A two-dimensional donor in a half disc with a harmonic potential and a Neumann wall: Temple and Lehmann bounds

In effective atomic units, H = −½∇² − 2/r + ½r² acts in the 2D continuum region r < 2, 0 < φ < π, with ∂ψ/∂r = 0 at r = 2 and ψ = 0 on the flat part of the boundary. Enclose E, the second level with the angular factor sin φ. Levels are counted within that sector.

Bounds, including intermediate ones, are rounded outwards (lower ones down, upper ones up). Gaps and percentages come from the printed numbers.

If E < ρ ≤ E₃, the third level, then (H − E)(H − ρ) ≥ 0. That gives Temple's E ≥ ⟨H⟩ − variance/(ρ − ⟨H⟩) whenever ⟨H⟩ < ρ. A polynomial with two nodes whose local energy Hψ/ψ is proved to exceed 6.93 shows that E₃ does too. Rounding down, take ρ = 6.9.

The angular factor is an eigenfunction of the angular Laplacian with eigenvalue −1. Put r = 2x and write the radial function as r f(x). On 0 < x < 1,
  Hf = [−x f″ − 3f′ − (8 − 16x³)f]/(8x).
The measure is x³ dx, and f needs f′(1) = −f(1). The first three basis functions are
  f₁ = 2 − x,  Hf₁ = −(13/8)/x + 1 + 4x² − 2x³
  f₂ = 3x − 2x²,  Hf₂ = −(9/8)/x − 1 + 2x + 6x³ − 4x⁴
  f₃ = 4x² − 3x³,  Hf₃ = −4 + (13/8)x + 3x² + 8x⁴ − 6x⁵
i, j | ⟨fᵢ, fⱼ⟩ | ⟨fᵢ, Hfⱼ⟩ | ⟨Hfᵢ, Hfⱼ⟩
1, 1 | 11/30 | 71/1120 | 14291/40320
1, 2 | 67/210 | 215/2016 | 60583/147840
2, 2 | 2/7 | 509/3360 | 216361/443520
1, 3 | 47/168 | 647/5040 | 132149/295680
2, 3 | 43/168 | 1077/6160 | 1280779/2306304
3, 3 | 7/30 | 15019/73920 | 781379/1153152

The 2×2 secular equation 18864ε² − 35607ε − 11242 = 0 has roots −0.27551 and 2.1631 (rounded up), so E ≤ 2.1631. Lehmann's vector, which maximizes the Temple bound, is near
  f = 4f₁ − 5f₂ = 8 − 19x + 10x²,
  Hf = −(7/8)/x + 9 − 10x + 16x² − 38x³ + 20x⁴,
with ⟨H⟩ = 5399/2496 ≈ 2.163 and variance 1.279. Subtracting 1.279/4.737 ≈ 0.270 gives E ≥ 1.893.
The 3×3 secular equation ε³ − 8.8830885ε² + 11.264287ε + 4.3367280 ≈ 0 has roots −0.30773, 1.9449 and 7.2460 (rounded up), so E ≤ 1.9449. Lehmann's vector is near
  f = 6f₁ − 10f₂ + 3f₃ = 12 − 36x + 32x² − 9x³,
  Hf = (3/2)/x + 4 − (121/8)x + 33x² − 72x³ + 64x⁴ − 18x⁵,
with ⟨H⟩ = 43843/22176 ≈ 1.9770 and variance 0.2103. Subtracting 0.2103/4.923 ≈ 0.0427 gives E ≥ 1.9343.

More polynomials close the gap, which is given relative to Δ = E₃ − E ≈ 4.99:
functions | Ritz upper | Temple with Ritz's vector | Lehmann lower | gap/Δ | seconds
2 | 2.17 | 1.89 | 1.89 | 0.056 | 0.003
3 | 1.9449 | 1.9309 | 1.9354 | 0.0019 | 0.004
4 | 1.9443 | 1.9335 | 1.9421 | 4.4e-4 | 0.005
5 | 1.942621 | 1.942513 | 1.942583 | 7.6e-6 | 0.007
7 | 1.94261084 | 1.94260945 | 1.94260991 | 1.9e-7 | 0.01
9 | 1.9426107813 | 1.9426107766 | 1.9426107784 | 5.8e-10 | 0.02

At ρ = 6.9, raising the lower bound from 1.9354 to 1.9426107784 closes 76% of the 3-function gap.

Local-energy bounds on the same level as the outer wall moves:
outer wall's r | lower | upper
1.4 | 4.1006 | 4.1007
1.8 | 2.2957 | 2.2958
2 | 1.9426 | 1.9427
2.6 | 1.9229 | 1.9230